Casimir bounds for Cr₁₄ as a ring of 14

All 14 sites are Cr³⁺ (s = 3/2). H = Σ J Sᵢ·Sⱼ over 14 bonds (model values, cm⁻¹):
J = 4 on 1–2, 1–14, 2–3, 3–4, 4–5, 5–6, 6–7, 7–8, 8–9, 9–10, 10–11, 11–12, 12–13, 13–14
Bound E₀, the lowest of its 2.7×10⁸ energies, by splitting H into solvable pieces.

Bounds are rounded outwards (lower ones down, upper ones up). Gaps, the slack and its shares come from the printed numbers.

If H is a sum of pieces, E₀ is at least the sum of their lowest eigenvalues. S(A) sums the spins on the sites A, so S(A)² = Σ s(s+1) + 2Σ Sᵢ·Sⱼ. Two such spins of sizes a and b, coupled to c (written a ⊗ b → c), have S(A)·S(B) = [c(c+1) − a(a+1) − b(b+1)]/2. Images are under the 28 symmetries generated by (2 14)(3 13)(4 12)(5 11)(6 10)(7 9) and (1 2 3 4 5 6 7 8 9 10 11 12 13 14).

Minimizing each bond, E₀ ≥ −14×4×(3/2)×(3/2 + 1) = −210. That would need S₁·S(2,14) = −2×3.75 = −7.5, below its minimum −6.

A star is a site with some of its neighbours. A linear program shares the couplings among stars:
  2 S₁·S(2,14) ≥ −2×(3/2)×(3 + 1) = −12 [14 images]
Pairs in several pieces get their full J: 2×2 = 4 on 1–2 (and pairs equivalent by symmetry). So E₀ ≥ −14×12 = −168.

Any state's mean energy bounds E₀ from above. A collinear state with 2, 4, 6, 8, 10, 12, 14 down satisfies every bond and gives −14×9 = −126. In a coupled state Sᵢ acts as gᵢS(A) (projection theorem), with g = 1 at first. Joining A to B adds the energy K times the product S(A)·S(B), where K = Σ J gᵢgⱼ over the bonds between them:
  Align S(1,13) to 3: g = 1/2.
  Align S(2,4) to 3: g = 1/2.
  Align S(6,8) to 3: g = 1/2.
  S(1,13) with S₁₄, 3 ⊗ 3/2 → 3/2: product (3.75 − 12 − 3.75)/2 = −6, K = 2×4×(1/2) = 4, energy −24; g scales by (12 − 6)/3.75 = 8/5 and −3/5.
  S(1,13,14) with S₁₁, 3/2 ⊗ 3/2 → 3: product (12 − 3.75 − 3.75)/2 = 2.25, K = 0, energy 0; g scales by 1/2 and 1/2.
  S(2,4) with S₃, 3 ⊗ 3/2 → 3/2: product (3.75 − 12 − 3.75)/2 = −6, K = 2×4×(1/2) = 4, energy −24; g scales by (12 − 6)/3.75 = 8/5 and −3/5.
  S(1,11,13,14) with S₁₂, 3 ⊗ 3/2 → 3/2: product (3.75 − 12 − 3.75)/2 = −6, K = 4×(1/2) + 4×(2/5) = 3.6, energy −21.6; g scales by (12 − 6)/3.75 = 8/5 and −3/5.
  S(1,11,12,13,14) with S₉, 3/2 ⊗ 3/2 → 3: product (12 − 3.75 − 3.75)/2 = 2.25, K = 0, energy 0; g scales by 1/2 and 1/2.
  S(1,9,11,12,13,14) with S₁₀, 3 ⊗ 3/2 → 3/2: product (3.75 − 12 − 3.75)/2 = −6, K = 4×(1/2) + 4×(2/5) = 3.6, energy −21.6; g scales by (12 − 6)/3.75 = 8/5 and −3/5.
  S(1,9…14) with S₅, 3/2 ⊗ 3/2 → 3: product (12 − 3.75 − 3.75)/2 = 2.25, K = 0, energy 0; g scales by 1/2 and 1/2.
  S(6,8) with S₇, 3 ⊗ 3/2 → 3/2: product (3.75 − 12 − 3.75)/2 = −6, K = 2×4×(1/2) = 4, energy −24; g scales by (12 − 6)/3.75 = 8/5 and −3/5.
  S(1,5,9…14) with S(6,7,8), 3 ⊗ 3/2 → 3/2: product (3.75 − 12 − 3.75)/2 = −6, K = 4×(1/2)×(4/5) + 4×(2/5)×(4/5) = 2.88, energy −17.28; g scales by (12 − 6)/3.75 = 8/5 and −3/5.
  S(1,5…14) with S(2,3,4), 3/2 ⊗ 3/2 → 0: product (0 − 3.75 − 3.75)/2 = −3.75, K = 4×(256/625)×(4/5) + 4×(4/5)×(4/5) = 12096/3125, energy −14.5152.
So E₀ ≤ −3×24 − 2×21.6 − 17.28 − 14.5152 = −146.9952, with S = 0.

method | certified E₀ | relative gap to −159.02
14 bonds | ≥ −210.00 | 32%
+ 14 stars | ≥ −168.00 | 5.6%
+ mixtures of S(A)², S(B)², S(A)·S(B) on pairs, ≤ 6 connected sites, stars or bicliques (<0.1 s) | ≥ −168.00 | 5.6%
SDP, ⟨O†O⟩ ≥ 0 for O linear in the spins (7 moments, <0.1 s) | ≥ −210.01 | 32%
SDP, O quadratic (194 moments, 0.4 s) | ≥ −160.38 | 0.86%
collinear | ≤ −126.00 | 21%
coupled | ≤ −146.99 | 7.6%
matrix-product state (80 multiplets kept, S = 0, 2 s) | ≤ −159.02 | 0

Uncertified ⟨Sᵢ·Sⱼ⟩, averaged over images, in the matrix-product state (coupled state in brackets): −2.84 (−2.62) on 1–2. The last split's slack, −159.02 + 168 = 8.98, divides among its pieces by how far their means in that state (from unrounded correlations) exceed their minima:
piece | mean | minimum | share with images
2 S₁·S(2,14) | −11.36 | −12 | 100%